Testing a trial state with one node for an octic potential in three dimensions

A particle in three dimensions has H = −∇² + V with V = 9r⁸ (ħ²/2m = 1). E₀ < E₁ < … are its levels among radial states. Here ∇²ψ = ψ″ + 2ψ′/r, with weight r². The state ψ = (r² − 1/4)φ with φ = √r·e^(−5r²/2) has as many nodes as the eigenfunction of E₁, and mean energy C. Prove or refute the claim E₁ ≤ C.

Bounds are rounded outwards (lower ones down, upper ones up), and C is rounded towards E₁. Gaps and percentages come from the rounded numbers as printed.

The variational principle covers the trial state only if it is orthogonal to the exact lowest state. Here ψ′/φ = −5r³ + 15r/4 − 1/(8r). Averaging over the normalized φ², ⟨rⁿ⁺²⟩/⟨rⁿ⟩ = (n + 4)/10, so ⟨1/r²⟩ = 5, ⟨r²⟩ = 2/5, ⟨r⁴⟩ = 6/25, ⟨r⁶⟩ = 24/125, ⟨r⁸⟩ = 24/125, ⟨r¹⁰⟩ = 144/625 and ⟨r¹²⟩ = 1008/3125. Then
  norm = ⟨r⁴ − r²/2 + 1/16⟩ = 6/25 − 1/5 + 1/16 = 41/400
  kinetic = ⟨25r⁶ − 75r⁴/2 + 245r²/16 − 15/16 + 1/(64r²)⟩ = 24/5 − 9 + 49/8 − 15/16 + 5/64 = 341/320
  potential = ⟨9r¹² − 9r¹⁰/2 + 9r⁸/16⟩ = 9072/3125 − 648/625 + 27/250 = 12339/6250
so C = (341/320 + 12339/6250)/(41/400) > 29.65.

Let ξ = P exp(−∫W dr) have one node. States that vanish at ξ's node form a subspace of codimension one, on which Barta's argument works on each side, so E₁ ≥ inf U with U = Hξ/ξ = V + div W − W² + (2WP′ − ∇²P)/P and div W = W′ + 2W/r. W is chosen to cancel the pole, and primes mean d/dr. Take P = r² − 3/8 and W = 5r³/2 + 3r + 3/(128r). Then
  2WP′ − ∇²P = 10r⁴ + 12r² − 189/32 = (10r² + 63/4)(r² − 3/8)
  V + div W − W² = 9r⁸ − 25r⁶/4 − 15r⁴ + 433r²/128 + 567/64 + 375/(16384r²)
  U = 9r⁸ − 25r⁶/4 − 15r⁴ + 1713r²/128 + 1575/64 + 375/(16384r²)
  r²(U − 205/8) = 9r¹⁰ − 25r⁸/4 − 15r⁶ + 1713r⁴/128 − 65r²/64 + 375/16384 = (r² − 1/24)²[(r² − 1)²(9r² + 23/2) + (r² − 283/384)² + 8807/147456] + 2191r²/110592 + 415/221184 ≥ 0
so E₁ ≥ 205/8 > 25.62.

A second Ritz value is always an upper bound. Take φ = e^(−3r²) and the orthogonal χ = (r² − 1/4)φ. Matrix elements are taken as (g, Hh) = ∫(g′h′ + Vgh). Averaging over the normalized φ², ⟨rⁿ⁺²⟩/⟨rⁿ⟩ = (n + 3)/12, so ⟨r²⟩ = 1/4, ⟨r⁴⟩ = 5/48, ⟨r⁶⟩ = 35/576, ⟨r⁸⟩ = 35/768, ⟨r¹⁰⟩ = 385/9216 and ⟨r¹²⟩ = 5005/110592. Then
  (φ, Hφ) = ⟨9r⁸ + 36r²⟩ = 105/256 + 9 = 2409/256
  (φ, Hχ) = ⟨9r¹⁰ − 9r⁸/4 + 36r⁴ − 21r²⟩ = 385/1024 − 105/1024 + 15/4 − 21/4 = −157/128
  (χ, Hχ) = ⟨9r¹² − 9r¹⁰/2 + 9r⁸/16 + 36r⁶ − 42r⁴ + 49r²/4⟩ = 5005/12288 − 385/2048 + 105/4096 + 35/16 − 35/8 + 49/16 = 6881/6144
  ‖χ‖² = ⟨r⁴ − r²/2 + 1/16⟩ = 5/48 − 1/8 + 1/16 = 1/24
The Ritz values solve (E − 2409/256)(E − 6881/256) = 73947/2048, so E₀ ≤ 4645/256 − √((559/64)² + 73947/2048) < 7.55 and E₁ ≤ 4645/256 + √((559/64)² + 73947/2048) < 28.75. That is less than C, so the claim is true here.

So 25.62 ≤ E₁ ≤ 28.75, a gap of 16% of the spacing E₁ − E₀ (19.5). Numerically (uncertified) E₁ ≈ 26.914. On the same scale the lower bound misses it by 6.6%, and the upper by 9.4%.